# Decoupling the two spins with squares of Cholesky vectors: one C–H σ bond and one C–N σ bond of diaziridine

Diaziridine (CH₄N₂, SMILES C1NN1, with its heavy atoms numbered from the left). Bond lengths in Å: C–N3 1.43; C–H5 1.08. We keep 4 electrons in 4 localized RHF/def2-SVP orbitals, and freeze the other 20. Filled in the mean field: 1 = σ(C–N3), 2 = σ(C–H5). Empty: 3 = σ*(C–H5), 4 = σ*(C–N3). The exchange integrals (pq|pq) listed below are rounded up, to keep the repulsion positive.

H = Σ h_pq E_pq + ½ Σ (pq|rs) (E_pq E_rs − δ_qr E_ps), where E_pq = a†_p↑ a_q↑ + a†_p↓ a_q↓. It is defined by these rounded integrals, in units of 5 millihartree, with h_pq = h_qp and (pq|rs) = (qp|rs) = (rs|pq). Any others are zero.
h11 = −454, h22 = −438, h33 = −257, h44 = −280, h12 = −23, h13 = −8, h14 = −25, h23 = −34, h24 = −13, h34 = −9
(11|11) = 144, (11|22) = 78, (11|33) = 80, (11|44) = 130, (22|22) = 142, (22|33) = 129, (22|44) = 86, (33|33) = 127, (33|44) = 87, (44|44) = 129
(12|12) = 3, (13|13) = 3, (14|14) = 33, (23|23) = 31, (24|24) = 5, (34|34) = 5
(11|12) = 3, (11|13) = 1, (11|14) = −10, (11|23) = 17, (11|24) = 7, (11|34) = 3, (22|12) = 3, (22|13) = 4, (22|14) = 19, (22|23) = 2, (22|24) = 1, (22|34) = 2, (33|12) = 2, (33|13) = 3, (33|14) = 19, (33|34) = 1, (44|12) = 2, (44|14) = −3, (44|23) = 21, (44|24) = 5, (44|34) = 1
(12|13) = 2, (12|14) = 2, (12|23) = 1, (12|24) = 3, (12|34) = 3, (13|14) = 1, (13|23) = −1, (13|24) = 3, (13|34) = 3, (14|23) = 8, (14|24) = −1, (14|34) = −1, (23|24) = 1, (23|34) = −1, (24|34) = 4

Proved bounds are rounded outwards, and the gaps between them come from the printed numbers. Means, estimates and other approximate numbers below are rounded one at a time, so a list of them can miss its exact total in the last digit, and one that shows as zero may just be small. The bounds and gains that are used to compare choices come from unrounded coefficients, so a proof with rounded ones can differ from them. Choices that are combined are tuned again together, so their gains do not simply add.

The aim is to bound the lowest energy E of 4 electrons from below. Every level has a state with two electrons of each spin. One spin then has 6 states, against 36 for both together. So the plan is to pay for the repulsion between opposite spins with squares, and to solve what is left for each spin exactly.

## A trial state

H is small enough to diagonalize numerically, so we use the ground state and its energy to choose a short trial state, allowing up to seven configurations and 26 determinants in all. For an upper bound, mix these configurations, where |2200⟩ means a†_1↑ a†_1↓ a†_2↑ a†_2↓ acting on the vacuum, and so on:
φ1 = |2200⟩
φ2 = |0202⟩
φ3 = |2020⟩
φ4 = |↑↑↓↓⟩ − 2|↑↓↑↓⟩ + |↑↓↓↑⟩ + |↓↑↑↓⟩ − 2|↓↑↓↑⟩ + |↓↓↑↑⟩
φ5 = |0022⟩
The determinant |2200⟩ has the energy −2·454 − 2·438 + 144 + 142 + 4·78 − 2·3 = −1192. By the Slater–Condon rules, the lower triangle of ⟨φi|H + 1192|φj⟩ is
φ1: 0
φ2: 33, 361
φ3: 31, 0, 355
φ4: 48, 30, 30, 4572
φ5: 0, 31, 33, 48, 712
Take ψ = 100 φ1 − 9 φ2 − 9 φ3 − φ4 + φ5. Then ⟨ψ|H + 1192|ψ⟩ = −61688 and ⟨ψ|ψ⟩ = 10175, so E ≤ −1192 − 61688/10175 ≤ −1198.06.

## The repulsion between the spins

For one spin, let δn1 be the occupation of orbital 1 less its value in φ1, let T12 = a†_1 a_2 + a†_2 a_1, and so on, and let X_pq be δn_p for p = q and T_pq for p < q. Then
H = −442 + H↑ + H↓ + C, with C = Σ (pq|rs) X_pq↑ X_rs↓.
Here H↑ has all the terms that act only on up electrons, along with the mean field of the down electrons in φ1, and likewise H↓. Eliminate δn4, since the δn add up to zero, and factorize C by Cholesky's method, each time taking the largest remaining diagonal element among the T that excite φ1. With the vectors rounded, and their weights lowered to keep the rest positive,
C = 32.8 L1↑ L1↓ + 28.8 L2↑ L2↓ + 4.8 L3↑ L3↓ + L4↑ L4↓ + C′
L1 = T14 − 0.21 δn1 + 0.67 δn2 + 0.67 δn3 + 0.06 T12 + 0.03 T13 + 0.24 T23 − 0.03 T24 − 0.03 T34
L2 = T23 − 0.08 δn1 − 0.83 δn2 − 0.9 δn3 + 0.02 T12 − 0.04 T13 + 0.04 T24 − 0.03 T34
L3 = T24 + 0.38 δn1 − 0.48 δn2 − 0.67 δn3 + 0.62 T12 + 0.62 T13 + 0.02 T23 + 0.81 T34
L4 = T13 − 0.02 δn1 + 3.53 δn2 + 3.06 δn3 + 0.11 T12 + 0.01 T14 − 0.13 T23 + 0.09 T24 + 0.54 T34
Exact elimination shows that the matrix of C′ is positive too, so C′ is a sum of more such terms.

## The plain squares

The square (L↑ + L↓)² shows that L↑ L↓ ≥ −½ L↑² − ½ L↓². Using this for every term cancels the repulsion within each spin too, and leaves each spin the one-electron operator
F = −411 − 101.5 δn1 − 88.5 δn2 + 78 δn3 + 66 δn4 − 13 T12 − 3.5 T14 − 0.5 T24 − T34
Its lowest eigenvalue, rounded down and checked in exact arithmetic, gives Onsager's bound, E ≥ −442 − 2·411.08 = −1264.16, which is about 66.10 below the upper bound. In φ1, each T_ia from a filled to an empty orbital has ⟨T_ia²⟩ = 1, so these squares have the mean Σ (ia|ia) = 3 + 33 + 31 + 5 = 72.

## Squares that nearly vanish

Let A be the anti-Hermitian partner of L, with a†_i a_a − a†_a a_i in place of each such T_ia, and no other terms. Then L + A annihilates φ1. For any w > 0 and any y,
w |L↑ + y A↑ + L↓/4w|² = ½ L↑ L↓ + w |L↑ + y A↑|² + L↓²/16w,
where |B|² = B†B, and the same square with the spins exchanged pays for the other half. The plain square has w = ¼ and y = 0. With y near 1, a larger w lowers φ1 less, but lowers the state that L excites more. Suppose that L has the weight K, and that the state excited by its first T lies Δ above φ1 in F. If nothing else mattered, the best values would be w = √(Δ² + K²)/4K and y = Δ/√(Δ² + K²), and would raise the bound by K + Δ − √(Δ² + K²).

That estimate takes each vector alone, and ignores all other states and terms. The last column is what each really adds to those above it, with every w and y tuned (computed, not proved).

| vector | K | Δ | estimated w | estimated gain | computed gain |
| --- | --- | --- | --- | --- | --- |
| L1 | 32.8 | 167.5 | 1.3 | 29.62 | 30.72 |
| L2 | 28.8 | 166.5 | 1.5 | 26.33 | 24.55 |
| L3 | 4.8 | 154.5 | 8.1 | 4.73 | 6.82 |
| L4 | 1 | 179.5 | 44.9 | 1.00 | 0.85 |

Treat L1, L2, L3 and L4, and keep the plain squares for the rest. Each spin is then left with the matrix F − Σ K (w |L + y A|² + L²/16w − ½ L²). Rounding can spoil the best w and y, so for a proof we tune them three times, with different safety margins, and keep the best rounded set.
Tuning gives (w, y) = (0.99, 0.95) for L1, (w, y) = (1.21, 0.97) for L2, (w, y) = (1.91, 1.1) for L3 and (w, y) = (0.92, 1) for L4. With one spin's occupations written in a row, the diagonal elements of its matrix are then about
1100: −379.6, 1010: −366.9, 0110: −296.1, 1001: −332.1, 0101: −348.3, 0011: −374.7
Its lowest eigenvector has a weight of about 1.00 on the mean field, and its lowest eigenvalue is at least −379.62. So E ≥ −442 − 2·379.62 = −1201.24.

The lower bound is at most 3.18 below the upper bound. Evaluating each nonnegative part in ψ shows where that slack lies.

| part | slack |
| --- | --- |
| the squares for L1 | 0.43 |
| the squares for L2 | 0.26 |
| the squares for L3 | 0.72 |
| the squares for L4 | 0.15 |
| the plain squares for the rest of C | 0.97 |
| each spin's matrix, above its lowest eigenvalue | 0.65 |

We also tried measuring each X in the squares from a new centre, found by a numerical search. A proof with the new centres raises the bound by only about 0.12, so keep the simpler one.

## Result

So −1201.24 ≤ E ≤ −1198.06 is proved for this Hamiltonian. The window is 3.18 wide (about 16 millihartree), against the 6.06 by which the upper bound lies below the mean-field determinant. Diagonalizing in floating point gives E ≈ −1198.21, which isn't part of the proof.

# The same method for one C–H σ bond and one C–N σ bond of diaziridine with its C–H5 bond stretched to 1.70 Å

Diaziridine (CH₄N₂, SMILES C1NN1, with its heavy atoms numbered from the left), with its C–H5 bond stretched from 1.09 to 1.70 Å. Bond lengths in Å: C–N3 1.43. We keep 4 electrons in 4 localized RHF/def2-SVP orbitals, and freeze the other 20. Filled in the mean field: 1 = σ(C–N3), 2 = σ(C–H5). Empty: 3 = σ*(C–H5), 4 = σ*(C–N3). The exchange integrals (pq|pq) listed below are rounded up, to keep the repulsion positive.

H = Σ h_pq E_pq + ½ Σ (pq|rs) (E_pq E_rs − δ_qr E_ps), where E_pq = a†_p↑ a_q↑ + a†_p↓ a_q↓. It is defined by these rounded integrals, in millihartree, with h_pq = h_qp and (pq|rs) = (qp|rs) = (rs|pq). Any others are zero.
h11 = −2191, h22 = −1678, h33 = −1373, h44 = −1284, h12 = −77, h13 = −25, h14 = −81, h23 = −203, h24 = −50, h34 = −52
(11|11) = 729, (11|22) = 336, (11|33) = 371, (11|44) = 653, (22|22) = 527, (22|33) = 514, (22|44) = 358, (33|33) = 539, (33|44) = 398, (44|44) = 645
(12|12) = 11, (13|13) = 14, (14|14) = 166, (23|23) = 160, (24|24) = 17, (34|34) = 23
(11|12) = 9, (11|13) = −6, (11|14) = −44, (11|23) = 106, (11|24) = 30, (11|34) = 19, (22|12) = 14, (22|13) = 20, (22|14) = 68, (22|23) = 2, (22|24) = 2, (22|34) = 8, (33|12) = 12, (33|13) = 18, (33|14) = 78, (33|23) = 13, (33|24) = 2, (33|34) = 5, (44|12) = 7, (44|13) = −5, (44|14) = −16, (44|23) = 121, (44|24) = 20, (44|34) = 9
(12|13) = 10, (12|14) = 12, (12|23) = 10, (12|24) = 11, (12|34) = 12, (13|14) = 13, (13|23) = 1, (13|24) = 10, (13|34) = 14, (14|23) = 40, (14|24) = −5, (14|34) = −8, (23|24) = 5, (23|34) = −2, (24|34) = 17

The aim is to bound the lowest energy E of 4 electrons from below. Every level has a state with two electrons of each spin. One spin then has 6 states, against 36 for both together.

## A trial state

H is small enough to diagonalize numerically, so we use the ground state and its energy to choose a short trial state, allowing up to seven configurations and 26 determinants in all. For an upper bound, mix these configurations, where |02↑↓⟩ means a†_2↑ a†_2↓ a†_3↑ a†_4↓ acting on the vacuum, and so on:
φ1 = |2200⟩
φ2 = |2020⟩
φ3 = |0202⟩
φ4 = |↑↑↓↓⟩ − 2|↑↓↑↓⟩ + |↑↓↓↑⟩ + |↓↑↑↓⟩ − 2|↓↑↓↑⟩ + |↓↓↑↑⟩
φ5 = |0022⟩
φ6 = |02↑↓⟩ − |02↓↑⟩
The determinant |2200⟩ has the energy −2·2191 − 2·1678 + 729 + 527 + 4·336 − 2·11 = −5160. By the Slater–Condon rules, the lower triangle of ⟨φi|H + 5160|φj⟩ is
φ1: 0
φ2: 160, 756
φ3: 166, 0, 1806
φ4: 240, 168, 168, 16956
φ5: 0, 166, 160, 240, 2576
φ6: 26, 0, −64, 270, −10, 3324
Take ψ = 100 φ1 − 20 φ2 − 9 φ3 − φ4 + 2 φ5 − φ6. Then ⟨ψ|H + 5160|ψ⟩ = −523558 and ⟨ψ|ψ⟩ = 10499, so E ≤ −5160 − 523558/10499 ≤ −5209.8.

## The repulsion between the spins

For one spin, let δn1 be the occupation of orbital 1 less its value in φ1, let T12 = a†_1 a_2 + a†_2 a_1, and so on, and let X_pq be δn_p for p = q and T_pq for p < q. Then
H = −1928 + H↑ + H↓ + C, with C = Σ (pq|rs) X_pq↑ X_rs↓.
Eliminate δn4, since the δn add up to zero, and factorize C by Cholesky's method, each time taking the largest remaining diagonal element among the T that excite φ1. With the vectors rounded, and their weights lowered to keep the rest positive,
C = 164 L1↑ L1↓ + 149 L2↑ L2↓ + 16 L3↑ L3↓ + 6 L4↑ L4↓ + C′
L1 = T14 − 0.17 δn1 + 0.51 δn2 + 0.57 δn3 + 0.07 T12 + 0.08 T13 + 0.24 T23 − 0.03 T24 − 0.05 T34
L2 = T23 − 0.06 δn1 − 0.92 δn2 − 0.87 δn3 + 0.05 T12 − 0.01 T13 + 0.04 T24
L3 = T24 + 0.57 δn1 − 0.6 δn2 − 0.6 δn3 + 0.66 T12 + 0.63 T13 + 0.01 T23 + 1.01 T34
L4 = T13 − 0.7 δn1 + 3.49 δn2 + 3.08 δn3 + 0.38 T12 − 0.02 T14 − 0.12 T23 + 0.06 T24 + 0.68 T34
Exact elimination shows that the matrix of C′ is positive too, so C′ is a sum of more such terms.

## The plain squares

The square (L↑ + L↓)² shows that L↑ L↓ ≥ −½ L↑² − ½ L↓². Using this for every term cancels the repulsion within each spin too, and leaves each spin the one-electron operator
F = −1794.5 − 521 δn1 − 309.5 δn2 + 29 δn3 + 312.5 δn4 − 40.5 T12 − 4 T13 − 15.5 T14 − 8 T23 − 2 T24 − 14 T34
Its lowest eigenvalue, rounded down and checked in exact arithmetic, gives Onsager's bound, E ≥ −1928 − 2·1795.1 = −5518.2, which is about 308.4 below the upper bound. In φ1, each T_ia from a filled to an empty orbital has ⟨T_ia²⟩ = 1, so these squares have the mean Σ (ia|ia) = 14 + 166 + 160 + 17 = 357.

## Squares that nearly vanish

The last column is what each really adds to those above it, with every w and y tuned (computed, not proved).

| vector | K | Δ | estimated w | estimated gain | computed gain |
| --- | --- | --- | --- | --- | --- |
| L1 | 164 | 833.5 | 1.3 | 148.0 | 150.1 |
| L2 | 149 | 338.5 | 0.6 | 117.7 | 101.7 |
| L3 | 16 | 622 | 9.7 | 15.8 | 23.3 |
| L4 | 6 | 550 | 22.9 | 6.0 | 5.2 |

Treat L1, L2, L3 and L4, and keep the plain squares for the rest.
Tuning gives (w, y) = (0.86, 0.94) for L1, (w, y) = (0.47, 0.86) for L2, (w, y) = (1.42, 1.14) for L3 and (w, y) = (0.92, 0.99) for L4. With one spin's occupations written in a row, the diagonal elements of its matrix are then about
1100: −1655, 1010: −1626, 0110: −1435, 1001: −1362, 0101: −1398, 0011: −1465
Its lowest eigenvector has a weight of about 1.00 on the mean field, and its lowest eigenvalue is at least −1655.3. So E ≥ −1928 − 2·1655.3 = −5238.6.

The lower bound is at most 28.8 below the upper bound.

| part | slack |
| --- | --- |
| the squares for L1 | 4.9 |
| the squares for L2 | 4.1 |
| the squares for L3 | 5.0 |
| the squares for L4 | 1.3 |
| the plain squares for the rest of C | 7.6 |
| each spin's matrix, above its lowest eigenvalue | 5.8 |
| rounding of the total and of the rows above | 0.1 |

We also tried measuring each X in the squares from a new centre, found by a numerical search. A proof with the new centres raises the bound by only about 0.8, so keep the simpler one.

## Result

So −5238.6 ≤ E ≤ −5209.8 is proved for this Hamiltonian. The window is 28.8 millihartree wide, against the 49.8 by which the upper bound lies below the mean-field determinant. Diagonalizing in floating point gives E ≈ −5210.4, which isn't part of the proof.

# The same method for one C–H σ bond and one C–N σ bond of diaziridine with its C–H5 bond stretched to 2.40 Å

Diaziridine (CH₄N₂, SMILES C1NN1, with its heavy atoms numbered from the left), with its C–H5 bond stretched from 1.09 to 2.40 Å. Bond lengths in Å: C–N3 1.43. We keep 4 electrons in 4 localized RHF/def2-SVP orbitals, and freeze the other 20. Filled in the mean field: 1 = σ(C–N3), 2 = σ(C–H5). Empty: 3 = σ*(C–H5), 4 = σ*(C–N3). The exchange integrals (pq|pq) listed below are rounded up, to keep the repulsion positive.

H = Σ h_pq E_pq + ½ Σ (pq|rs) (E_pq E_rs − δ_qr E_ps), where E_pq = a†_p↑ a_q↑ + a†_p↓ a_q↓. It is defined by these rounded integrals, in millihartree, with h_pq = h_qp and (pq|rs) = (qp|rs) = (rs|pq). Any others are zero.
h11 = −2131, h22 = −1358, h33 = −1315, h44 = −1208, h12 = −42, h13 = −13, h14 = −54, h23 = −215, h24 = −40, h34 = −51
(11|11) = 731, (11|22) = 290, (11|33) = 360, (11|44) = 655, (22|22) = 419, (22|33) = 422, (22|44) = 304, (33|33) = 465, (33|44) = 381, (44|44) = 647
(12|12) = 9, (13|13) = 14, (14|14) = 167, (23|23) = 162, (24|24) = 13, (34|34) = 23
(11|12) = 3, (11|13) = −9, (11|14) = −42, (11|23) = 120, (11|24) = 26, (11|34) = 16, (22|12) = 10, (22|13) = 15, (22|14) = 52, (22|23) = −15, (22|24) = 1, (22|34) = 7, (33|12) = 11, (33|13) = 14, (33|14) = 68, (33|23) = 27, (33|24) = 3, (33|34) = 5, (44|12) = 3, (44|13) = −7, (44|14) = −16, (44|23) = 133, (44|24) = 18, (44|34) = 8
(12|13) = 10, (12|14) = 13, (12|23) = 9, (12|24) = 8, (12|34) = 11, (13|14) = 14, (13|23) = 3, (13|24) = 9, (13|34) = 13, (14|23) = 40, (14|24) = −6, (14|34) = −7, (23|24) = 6, (23|34) = −1, (24|34) = 15

The aim is to bound the lowest energy E of 4 electrons from below. Every level has a state with two electrons of each spin. One spin then has 6 states, against 36 for both together.

## A trial state

H is small enough to diagonalize numerically, so we use the ground state and its energy to choose a short trial state, allowing up to seven configurations and 26 determinants in all. For an upper bound, mix these configurations, where |2↑↓0⟩ means a†_1↑ a†_1↓ a†_2↑ a†_3↓ acting on the vacuum, and so on:
φ1 = |2200⟩
φ2 = |2020⟩
φ3 = |0202⟩
φ4 = |0022⟩
φ5 = |↑↑↓↓⟩ − 2|↑↓↑↓⟩ + |↑↓↓↑⟩ + |↓↑↑↓⟩ − 2|↓↑↓↑⟩ + |↓↓↑↑⟩
φ6 = |2↑↓0⟩ − |2↓↑0⟩
φ7 = |20↑↓⟩ − |20↓↑⟩
The determinant |2200⟩ has the energy −2·2131 − 2·1358 + 731 + 419 + 4·290 − 2·9 = −4686. By the Slater–Condon rules, the lower triangle of ⟨φi|H + 4686|φj⟩ is
φ1: 0
φ2: 162, 402
φ3: 167, 0, 1810
φ4: 0, 167, 162, 2230
φ5: 240, 174, 174, 240, 14874
φ6: 0, 84, 0, 0, 96, 686
φ7: 12, −56, 0, −28, 114, 2, 1770
Take ψ = 100 φ1 − 36 φ2 − 9 φ3 + 3 φ4 − φ5 + 4 φ6 − 2 φ7. Then ⟨ψ|H + 4686|ψ⟩ = −862062 and ⟨ψ|ψ⟩ = 11438, so E ≤ −4686 − 862062/11438 ≤ −4761.3.

## The repulsion between the spins

For one spin, let δn1 be the occupation of orbital 1 less its value in φ1, let T12 = a†_1 a_2 + a†_2 a_1, and so on, and let X_pq be δn_p for p = q and T_pq for p < q. Then
H = −1730 + H↑ + H↓ + C, with C = Σ (pq|rs) X_pq↑ X_rs↓.
Eliminate δn4, since the δn add up to zero, and factorize C by Cholesky's method, each time taking the largest remaining diagonal element among the T that excite φ1. With the vectors rounded, and their weights lowered to keep the rest positive,
C = 165 L1↑ L1↓ + 151 L2↑ L2↓ + 12 L3↑ L3↓ + 5 L4↑ L4↓ + C′
L1 = T14 − 0.16 δn1 + 0.41 δn2 + 0.5 δn3 + 0.08 T12 + 0.08 T13 + 0.24 T23 − 0.04 T24 − 0.04 T34
L2 = T23 − 0.04 δn1 − 1.08 δn2 − 0.82 δn3 + 0.04 T12 + 0.05 T24
L3 = T13 + 0.01 δn1 + 1.28 δn2 + 1.11 δn3 + 0.69 T12 + 0.06 T14 − 0.01 T23 + 0.74 T24 + 1.05 T34
L4 = T24 + 1.24 δn1 − 3.02 δn2 − 2.66 δn3 + 0.36 T12 + 0.11 T13 + 0.01 T14 + 0.02 T23 + 0.94 T34
Exact elimination shows that the matrix of C′ is positive too, so C′ is a sum of more such terms.

## The plain squares

The square (L↑ + L↓)² shows that L↑ L↓ ≥ −½ L↑² − ½ L↓². Using this for every term cancels the repulsion within each spin too, and leaves each spin the one-electron operator
F = −1656 − 549.5 δn1 − 241.5 δn2 − 83 δn3 + 285 δn4 − 21 T12 − 4.5 T13 − 15.5 T14 − 23.5 T23 − 1.5 T24 − 21.5 T34
Its lowest eigenvalue, rounded down and checked in exact arithmetic, gives Onsager's bound, E ≥ −1730 − 2·1659.8 = −5049.6, which is about 288.3 below the upper bound. In φ1, each T_ia from a filled to an empty orbital has ⟨T_ia²⟩ = 1, so these squares have the mean Σ (ia|ia) = 14 + 167 + 162 + 13 = 356.

## Squares that nearly vanish

The last column is what each really adds to those above it, with every w and y tuned (computed, not proved).

| vector | K | Δ | estimated w | estimated gain | computed gain |
| --- | --- | --- | --- | --- | --- |
| L1 | 165 | 834.5 | 1.3 | 148.8 | 142.9 |
| L2 | 151 | 158.5 | 0.4 | 90.6 | 56.5 |
| L3 | 12 | 466.5 | 9.7 | 11.8 | 10.3 |
| L4 | 5 | 526.5 | 26.3 | 5.0 | 8.5 |

Treat L1, L2, L3 and L4, and keep the plain squares for the rest.
Tuning gives (w, y) = (0.65, 0.93) for L1, (w, y) = (0.29, 0.56) for L2, (w, y) = (0.55, 1.06) for L3 and (w, y) = (1.28, 1.65) for L4. With one spin's occupations written in a row, the diagonal elements of its matrix are then about
1100: −1544, 1010: −1523, 0110: −1304, 1001: −1237, 0101: −1131, 0011: −1167
Its lowest eigenvector has a weight of about 0.73 on the mean field, and its lowest eigenvalue is at least −1550.7. So E ≥ −1730 − 2·1550.7 = −4831.4.

The lower bound is at most 70.1 below the upper bound.

| part | slack |
| --- | --- |
| the squares for L1 | 13.0 |
| the squares for L2 | 11.1 |
| the squares for L3 | 6.0 |
| the squares for L4 | 7.6 |
| the plain squares for the rest of C | 11.7 |
| each spin's matrix, above its lowest eigenvalue | 20.7 |

## Recentring

Each spin can now move away from the mean field without paying for the repulsion between the two spins' displacements. To make it pay, measure each X from a new centre x. Then
C = Σ (pq|rs) [(X↑ − x)_pq (X↓ − x)_rs + x_pq (X↑ + X↓ − x)_rs].
Treat the first term as before, with the same A, and give each spin its own linear term and half of the constant. The best centres are the means of the X in the lowest state, or mixture of states, that results.

In the present eigenvector, the largest means are about −0.26 for δn2, 0.26 for δn3 and 0.87 for T23. A numerical search leads to the centres −0.01 for δn1, −0.19 for δn2, 0.19 for δn3, 0.01 for δn4, 0.01 for T12, −0.01 for T23, 0.01 for T24 and 0.02 for T34.
Tuning gives (w, y) = (0.73, 0.91) for L1, (w, y) = (0.32, 0.6) for L2, (w, y) = (0.78, 1.05) for L3 and (w, y) = (0.59, 0.65) for L4. With one spin's occupations written in a row, the diagonal elements of its matrix are then about
1100: −1538, 1010: −1525, 0110: −1282, 1001: −1162, 0101: −1160, 0011: −1183
Its lowest eigenvector has a weight of about 1.00 on the mean field, and its lowest eigenvalue is at least −1538.5. So E ≥ −1730 − 2·1538.5 = −4807.

The lower bound is at most 45.7 below the upper bound.

| part | slack |
| --- | --- |
| the squares for L1 | 11.5 |
| the squares for L2 | 6.3 |
| the squares for L3 | 5.6 |
| the squares for L4 | 3.1 |
| the plain squares for the rest of C | 11.2 |
| each spin's matrix, above its lowest eigenvalue | 7.9 |
| rounding of the total and of the rows above | 0.1 |

## Result

So −4807.0 ≤ E ≤ −4761.3 is proved for this Hamiltonian. The window is 45.7 millihartree wide, against the 75.3 by which the upper bound lies below the mean-field determinant. Diagonalizing in floating point gives E ≈ −4762.1, which isn't part of the proof.

# The same method for 8 electrons in 5 orbitals of selenium dioxide

Selenium dioxide (O₂Se, SMILES O=[Se]=O, with its heavy atoms numbered from the left). It lies in the yz plane. Bond lengths in Å: O1–Se, Se–O3 1.57. We keep 8 electrons in 5 localized RHF/def2-SVP orbitals, and freeze the other 42. Filled in the mean field: 1 = sp(O1), 2 = p(O1), 3 = πx(O1–Se), 4 = πx(Se–O3). Empty: 5 = πx*(O1–Se–O3). The exchange integrals (pq|pq) listed below are rounded up, to keep the repulsion positive.

H = Σ h_pq E_pq + ½ Σ (pq|rs) (E_pq E_rs − δ_qr E_ps), where E_pq = a†_p↑ a_q↑ + a†_p↓ a_q↓. It is defined by these rounded integrals, in units of 5 millihartree, with h_pq = h_qp and (pq|rs) = (qp|rs) = (rs|pq). Any others are zero.
h11 = −919, h22 = −829, h33 = −773, h44 = −497, h55 = −545, h12 = −3, h34 = 16, h35 = −138, h45 = 26
(11|11) = 172, (11|22) = 138, (11|33) = 120, (11|44) = 41, (11|55) = 72, (22|22) = 144, (22|33) = 116, (22|44) = 47, (22|55) = 73, (33|33) = 116, (33|44) = 50, (33|55) = 77, (44|44) = 116, (44|55) = 77, (55|55) = 79
(12|12) = 22, (13|13) = 17, (14|14) = 1, (15|15) = 7, (23|23) = 6, (24|24) = 1, (25|25) = 2, (34|34) = 3, (35|35) = 22, (45|45) = 22
(11|34) = −7, (11|35) = 39, (11|45) = −10, (22|34) = −5, (22|35) = 31, (22|45) = −9, (33|34) = −4, (33|35) = 27, (33|45) = −11, (44|12) = 1, (44|34) = −4, (44|35) = −11, (44|45) = 27, (55|35) = 1, (55|45) = 1
(12|45) = 1, (13|14) = −2, (13|15) = 10, (14|15) = −2, (23|24) = −1, (23|25) = 3, (34|35) = −5, (34|45) = −5, (35|45) = −3

The aim is to bound the lowest energy E of 8 electrons from below. Every level has a state with four electrons of each spin. One spin then has 5 states, against 25 for both together.

## A trial state

H is small enough to diagonalize numerically, so we use the ground state and its energy to choose a short trial state, allowing up to seven configurations and 26 determinants in all. For an upper bound, mix these configurations, where |22↑↓2⟩ means a†_1↑ a†_1↓ a†_2↑ a†_2↓ a†_3↑ a†_4↓ a†_5↑ a†_5↓ acting on the vacuum, and so on:
φ1 = |22220⟩
φ2 = |22202⟩
φ3 = |22022⟩
φ4 = |22↑↓2⟩ − |22↓↑2⟩
φ5 = |222↑↓⟩ − |222↓↑⟩
φ6 = |22↑2↓⟩ − |22↓2↑⟩
The determinant |22220⟩ has the energy −2·919 − 2·829 − 2·773 − 2·497 + 172 + 144 + 116 + 116 + 4·138 + 4·120 + 4·41 + 4·116 + 4·47 + 4·50 − 2·22 − 2·17 − 2·1 − 2·6 − 2·1 − 2·3 = −3540. By the Slater–Condon rules, the lower triangle of ⟨φi|H + 3540|φj⟩ is
φ1: 0
φ2: 22, 151
φ3: 22, 3, 153
φ4: 6, −12, −12, 178
φ5: 0, −52, 10, −32, 154
φ6: −2, 10, −54, −34, 14, 156
Take ψ = 100 φ1 − 16 φ2 − 15 φ3 − 6 φ4 − 5 φ5 − 4 φ6. Then ⟨ψ|H + 3540|ψ⟩ = −74201 and ⟨ψ|ψ⟩ = 10635, so E ≤ −3540 − 74201/10635 ≤ −3546.97.

## The repulsion between the spins

For one spin, let δn1 be the occupation of orbital 1 less its value in φ1, let T12 = a†_1 a_2 + a†_2 a_1, and so on, and let X_pq be δn_p for p = q and T_pq for p < q. Then
H = −1572 + H↑ + H↓ + C, with C = Σ (pq|rs) X_pq↑ X_rs↓.
Eliminate δn5, since the δn add up to zero, and factorize C by Cholesky's method, each time taking the largest remaining diagonal element among the T that excite φ1. With the vectors rounded, and their weights lowered to keep the rest positive,
C = 21.8 L1↑ L1↓ + 21.4 L2↑ L2↓ + 6.9 L3↑ L3↓ + 1.9 L4↑ L4↓ + C′
L1 = T35 + 1.73 δn1 + 1.36 δn2 + 1.18 δn3 − 0.55 δn4 − 0.23 T34 − 0.14 T45
L2 = T45 − 0.27 δn1 − 0.27 δn2 − 0.39 δn3 + 1.13 δn4 + 0.05 T12 − 0.26 T34
L3 = T15 + 1.43 T13 − 0.29 T14
L4 = T25 + 1.5 T23
Exact elimination shows that the matrix of C′ is positive too, so C′ is a sum of more such terms.

## The plain squares

The square (L↑ + L↓)² shows that L↑ L↓ ≥ −½ L↑² − ½ L↓². Using this for every term cancels the repulsion within each spin too, and leaves each spin the one-electron operator
F = −1010.5 − 86.5 δn1 − 26.5 δn2 − 51 δn3 − 60.5 δn4 − 13 δn5 − T12 − 17 T34 + 16 T35 + 9.5 T45
Its lowest eigenvalue, rounded down and checked in exact arithmetic, gives Onsager's bound, E ≥ −1572 − 2·1016.55 = −3605.1, which is about 58.13 below the upper bound. In φ1, each T_ia from a filled to an empty orbital has ⟨T_ia²⟩ = 1, so these squares have the mean Σ (ia|ia) = 7 + 2 + 22 + 22 = 53.

## Squares that nearly vanish

The last column is what each really adds to those above it, with every w and y tuned (computed, not proved).

| vector | K | Δ | estimated w | estimated gain | computed gain |
| --- | --- | --- | --- | --- | --- |
| L1 | 21.8 | 38 | 0.5 | 15.99 | 16.55 |
| L2 | 21.4 | 47.5 | 0.6 | 16.80 | 3.47 |
| L3 | 6.9 | 73.5 | 2.7 | 6.58 | 12.83 |
| L4 | 1.9 | 13.5 | 1.8 | 1.77 | 1.60 |

Treat L1, L2, L3 and L4, and keep the plain squares for the rest.
Tuning gives (w, y) = (0.28, 0.65) for L1, (w, y) = (0.31, 0.64) for L2, (w, y) = (0.49, 1.5) for L3 and (w, y) = (0.32, 1.1) for L4. With one spin's occupations written in a row, the diagonal elements of its matrix are then about
11110: −997.3, 11101: −975.1, 11011: −985.0, 10111: −999.3, 01111: −957.5
Its lowest eigenvector has a weight of about 0.00 on the mean field, and its lowest eigenvalue is at least −999.54. So E ≥ −1572 − 2·999.54 = −3571.08.

The lower bound is at most 24.11 below the upper bound.

| part | slack |
| --- | --- |
| the squares for L1 | 7.53 |
| the squares for L2 | 7.07 |
| the squares for L3 | 3.72 |
| the squares for L4 | 0.89 |
| the plain squares for the rest of C | 1.47 |
| each spin's matrix, above its lowest eigenvalue | 3.42 |
| rounding of the total and of the rows above | 0.01 |

## Recentring

Each spin can now move away from the mean field without paying for the repulsion between the two spins' displacements. To make it pay, measure each X from a new centre x.

In the present eigenvector, the largest means are about −0.63 for δn3, 1.00 for δn5 and 0.97 for T34. A numerical search leads to the centres −0.12 for δn3, −0.1 for δn4, 0.22 for δn5, 0.22 for T34, −0.02 for T35 and −0.01 for T45.
Tuning gives (w, y) = (0.32, 0.69) for L1, (w, y) = (0.35, 0.77) for L2, (w, y) = (0.46, 1.03) for L3 and (w, y) = (0.5, 1.03) for L4. With one spin's occupations written in a row, the diagonal elements of its matrix are then about
11110: −995.8, 11101: −977.8, 11011: −982.0, 10111: −993.2, 01111: −940.4
Its lowest eigenvector has a weight of about 0.01 on the mean field, and its lowest eigenvalue is at least −995.89. So E ≥ −1572 − 2·995.89 = −3563.78.

The lower bound is at most 16.81 below the upper bound.

| part | slack |
| --- | --- |
| the squares for L1 | 6.30 |
| the squares for L2 | 4.86 |
| the squares for L3 | 2.47 |
| the squares for L4 | 0.63 |
| the plain squares for the rest of C | 1.66 |
| each spin's matrix, above its lowest eigenvalue | 0.88 |
| rounding of the total and of the rows above | 0.01 |

## Result

So −3563.78 ≤ E ≤ −3546.97 is proved for this Hamiltonian. The window is 16.81 wide (about 84 millihartree), against the 6.97 by which the upper bound lies below the mean-field determinant. Diagonalizing in floating point gives E ≈ −3547.05, which isn't part of the proof.